Spectral gap of a quantum graph with 13 vertices and 21 wires

The wires are AB, AH, BD, BG, CD, CF, EG, GK, IK, IL, JK of length 1; AC, AE, BE, DG, FH, FI, FK, GJ, HK, JM of length 2. The Hamiltonian is −d²/dx², with ψ continuous and outgoing slopes that add up to zero at each vertex, so λ₁ = 0. Bound the gap λ₂. Does deleting a wire raise it or lower it?

Bounds are rounded outwards (lower ones down, upper ones up). Percentages and ratios come from the printed bounds.

Cutting IL or JM disconnects the graph, so rearrangement compares it only with an interval of the same length 31 (Nicaise): λ₂ ≥ π²/961 ≥ 0.0102.

From above, take ψ linear on each wire, with A = −2, B = −2, C = −2, D = −2, E = −2, F = 0, G = 0, H = −1, I = 2, J = 5, K = 2, L = 2, M = 9.

wire | ℓ | ∫ψ′² | ∫ψ | ∫ψ²
AB | 1 | 0 | −2 | 4
AC | 2 | 0 | −4 | 8
AE | 2 | 0 | −4 | 8
AH | 1 | 1 | −3/2 | 7/3
BD | 1 | 0 | −2 | 4
BE | 2 | 0 | −4 | 8
BG | 1 | 4 | −1 | 4/3
CD | 1 | 0 | −2 | 4
CF | 1 | 4 | −1 | 4/3
DG | 2 | 2 | −2 | 8/3
EG | 1 | 4 | −1 | 4/3
FH | 2 | 1/2 | −1 | 2/3
FI | 2 | 2 | 2 | 8/3
FK | 2 | 2 | 2 | 8/3
GJ | 2 | 25/2 | 5 | 50/3
GK | 1 | 4 | 1 | 4/3
HK | 2 | 9/2 | 1 | 2
IK | 1 | 0 | 2 | 4
IL | 1 | 0 | 2 | 4
JK | 1 | 9 | 7/2 | 13
JM | 2 | 8 | 14 | 302/3
all | 31 | 115/2 | 7 | 578/3

With its mean removed, λ₂ ≤ (115/2)/(578/3 − 7²/31) = 10695/35542 ≤ 0.3010.

On all such functions, ∫ψ′² − 0.27∫ψ² has the diagonal (2.46, 3.05, 2.14, 2.14, 1.55, 1.87, 3.37, 1.55, 2.14, 1.55, 3.37, 0.91, 0.32) and the off-diagonals −1.045 for ℓ = 1 and −0.59 for ℓ = 2. Of its pivots 2.46, 2.61, 1.97, 1.06, 0.907, 0.805, −4.60, 2.03, 1.95, 1.49, 2.94, 0.265, 0.052, one is negative, so these functions' gap exceeds 0.27. The rest of a general ψ vanishes at the vertices, adds its energy without a cross term, and costs at least π²/4. By Cauchy–Schwarz, 1/λ₂ ≤ 1/0.27 + 4/π², so λ₂ ≥ 0.2433. Dividing the wires into equal elements, the same two arguments give:

length | nodes | lower | upper | width/upper | time
1 | 23 | 0.2722 | 0.2801 | 2.8% | 2 ms
1/2 | 54 | 0.2733 | 0.2753 | 0.73% | 4 ms
1/4 | 116 | 0.27363 | 0.27411 | 0.18% | 10 ms
1/8 | 240 | 0.27369 | 0.27382 | 0.047% | 40 ms

On a wire of length ℓ, a solution of energy k² is fixed by its end values, which allows an exact count. The number of levels below k² is Σ⌊kℓ/π⌋ plus the number of negative Gaussian pivots of the vertex matrix with diagonal Σ cot kℓ and off-diagonals −1/sin kℓ.

Here every kℓ is below π, so only the pivots count.

k | pivots, A to M | count
0.52317 | 4.62, 4.91, 3.71, 1.92, 1.52, 1.19, −15.9, 3.43, 3.63, 2.75, 5.07, 0.418, 4.1×10⁻⁵ | 1
0.52318 | 4.62, 4.91, 3.71, 1.92, 1.52, 1.19, −15.9, 3.43, 3.63, 2.75, 5.07, 0.418, −8.8×10⁻⁶ | 2

The count alone gives 0.273706 ≤ λ₂ ≤ 0.273718, and its lower bound is 27 times the first one.

Deleting a wire removes both a connection and some length. The same count is repeated for each wire that lies on a loop.

deleted | trial ψ at its vertices | new λ₂ ≥ | new λ₂ ≤ | change of midpoint
GJ | 0, 5 | 0.21299 | 0.21300 | −22%
HK | −1, 2 | 0.24617 | 0.24618 | −10%
JK | 5, 2 | 0.14413 | 0.14414 | −47%
BG | −2, 0 | 0.24861 | 0.24862 | −9.2%
CF | −2, 0 | 0.20790 | 0.20791 | −24%
DG | −2, 0 | 0.26683 | 0.26684 | −2.5%
EG | −2, 0 | 0.23892 | 0.23893 | −13%
FI | 0, 2 | 0.25645 | 0.25646 | −6.3%
FK | 0, 2 | 0.25761 | 0.25762 | −5.9%
GK | 0, 2 | 0.21051 | 0.21052 | −23%
AH | −2, −1 | 0.22224 | 0.22225 | −19%
FH | 0, −1 | 0.27254 | 0.27255 | −0.43%
AB | −2, −2 | 0.27555 | 0.27556 | +0.67%
AC | −2, −2 | 0.28481 | 0.28482 | +4.1%
AE | −2, −2 | 0.28036 | 0.28037 | +2.4%
BD | −2, −2 | 0.27824 | 0.27825 | +1.7%
BE | −2, −2 | 0.28086 | 0.28087 | +2.6%
CD | −2, −2 | 0.27056 | 0.27057 | −1.1%
IK | 2, 2 | 0.18776 | 0.18777 | −31%

Among these, the largest rise is 4.1%, for AC, and the largest fall is 47%, for JK.